Zero-point energy of ¹¹⁵In³²S from local energies

The ²Σ⁺ state of ¹¹⁵In³²S, not rotating and with electron spin ignored, is modelled in cm⁻¹ on the whole line by

H = −1.725 d²/dx² + V, V = 17700y² − 700y³ + 900y⁴, y = 1 − e⁻ˣ < 1.

Here x = 1.6(r − 2.307) for a bond length r in Å, and the reduced mass 25.012 u gives the kinetic coefficient K = 1.725. V was fitted to B3LYP/def2-TZVPP energies from 2.09 to 2.66 Å (rms error 2 cm⁻¹ about its unrounded minimum) and made to keep a single well outside that range; the rounded numbers define H.

Enclose the lowest eigenvalue E₀, and test the spectroscopic formulas for ¹¹⁵In³²S against it. All claims are about this model, not about experiment.

Bounds, including any figure marked "at least", are rounded outwards (lower ones down, upper ones up). Slacks and percentages come from the printed numbers.

Expanding, V = 17700(x² − 1.04x³ + 0.6935x⁴ + …). Perturbation theory then gives levels Y₀₀ + ωₑ(v + ½) − ωₑxₑ(v + ½)², with ωₑ = 2√(1.725·17700) = 349.471029, ωₑxₑ = 1.700821 and Dunham's constant Y₀₀ = 0.040829.

A Morse curve D(y − η)² has levels (2v + 1)√(KD)(1 − η) − K(v + ½)². With D = 17569 and η = 6×10⁻⁵, V minus that curve is about −6.325×10⁻⁵ + 2.108y + 131y² − 700y³ + 900y⁴, which is at least −0.009 (lowest at y = −0.008). So

E₀ ≥ √(1.725·17569)·0.99994 − 1.725/4 − 0.009 ≥ 173.63.

For A = d/dx + W(y), H = K A†A + U with U = V − KW² + K(1 − y)dW/dy, so E₀ ≥ min U. A linear W repeats the Morse comparison. A term wy² in W would cancel the −700y³ at w ≈ −2.00, and keeps U bounded below for |w| < √(900/1.725) = 22.8. Take

W = −0.51975 + 101.33y − 2y²,
U ≈ 174.3283 + 0.004373y − 8.588y² − 0.823y³ + 893.1y⁴.

U has minima 174.3076 at y = −0.069 and 174.3076 at y = 0.070, so E₀ ≥ 174.307. That removes 94% of the Morse bound's slack. It is still 0.044 under the best upper bound below, 174.3508312. In an uncertified grid solution the discarded K⟨A†A⟩ accounts for 3.0×10⁻⁵ cm⁻¹, and the rest is the mean of U above the bound.

From above, take φ = exp(−100.87x − 101.4e⁻ˣ). Integrating by parts, 202.8⟨yⁿ⁺¹⟩ = (1.06 − n)⟨yⁿ⟩ + n⟨yⁿ⁻¹⟩, so ⟨y⟩ = 0.005227, ⟨y²⟩ = 0.0049325129, ⟨y³⟩ = 2.8684×10⁻⁵ and ⟨y⁴⟩ = 7.2692×10⁻⁵. The kinetic energy is 1.725·100.87/2, and

E₀ ≤ ⟨H⟩ ≈ 87.000375 + 87.305478 − 0.020079 + 0.065423, at most 174.35120.

The local energy Hφ/φ ≈ 174.43 + 10.49y − 36.38y² − 700y³ + 900y⁴ has variance σ² = 0.39927. Also V ≥ 17580(y − 0.0002)² − 1, which puts E₁ above 517.4. Temple's inequality, E₀ ≥ ⟨H⟩ − σ²/(E₁ − ⟨H⟩), then lowers ⟨H⟩ by 0.39927/(517.4 − 174.35120) ≈ 0.001164, to E₀ ≥ 174.35003.

Now multiply φ by a polynomial F(y). Any positive ψ gives Barta's bound E₀ ≥ min Hψ/ψ, which is the factorization with W = −ψ′/ψ; a linear program chooses F for it. Temple's bound uses the F of lowest energy (Ritz's). Each slack is the distance below 174.3508312, relative to the anharmonic shift |E₀ − ωₑ/2| = 0.385.

degree ≤ | Barta | slack | Temple | slack | Ritz (upper) | time
0 | 133.01 | 10700% | 174.35003 | 0.21% | 174.35120 | 200 ms
2 | 172.74 | 418% | 174.35003 | 0.21% | 174.35120 | 400 ms
4 | 174.322 | 7.5% | 174.3508311 | 2.6×10⁻⁵% | 174.3508313 | 500 ms
6 | 174.350757 | 0.019% | 174.3508311 | 2.6×10⁻⁵% | 174.3508312 | 900 ms
8 | 174.3508259 | 0.0014% | 174.3508311 | 2.6×10⁻⁵% | 174.3508312 | 1.3 s

Barta's certificate for degree ≤ 4 is F = 1 − 0.01027y + 0.028y² + 0.686y³ + 0.28y⁴. Its local energy dips to 1142 at y = −1.611, 174.3229 at y = −0.068 and 174.3235 at y = 0.066, while φ has an rms width of 0.070 in y. Sturm's theorem shows that neither F nor (H − 174.322)(Fφ)/φ has a root with y ≤ 1.

Barta's bound passes Temple's for φ alone at degree 6. For ¹¹⁵In³²S the best enclosure is 174.3508311 ≤ E₀ ≤ 174.3508312 cm⁻¹. Hence ωₑ/2 = 174.736 is too high by at least 0.38, ωₑ/2 − ωₑxₑ/4 = 174.3103 is too low by at least 0.040 and ωₑ/2 − ωₑxₑ/4 + Y₀₀ = 174.351138 is too high by at least 0.00030.

Gaps and ratios use the printed bounds unless stated. Intermediate decimals and uncertified values are each rounded from full precision. The final lower bound is the table's at degree 4, and the worked certificates are lower rungs.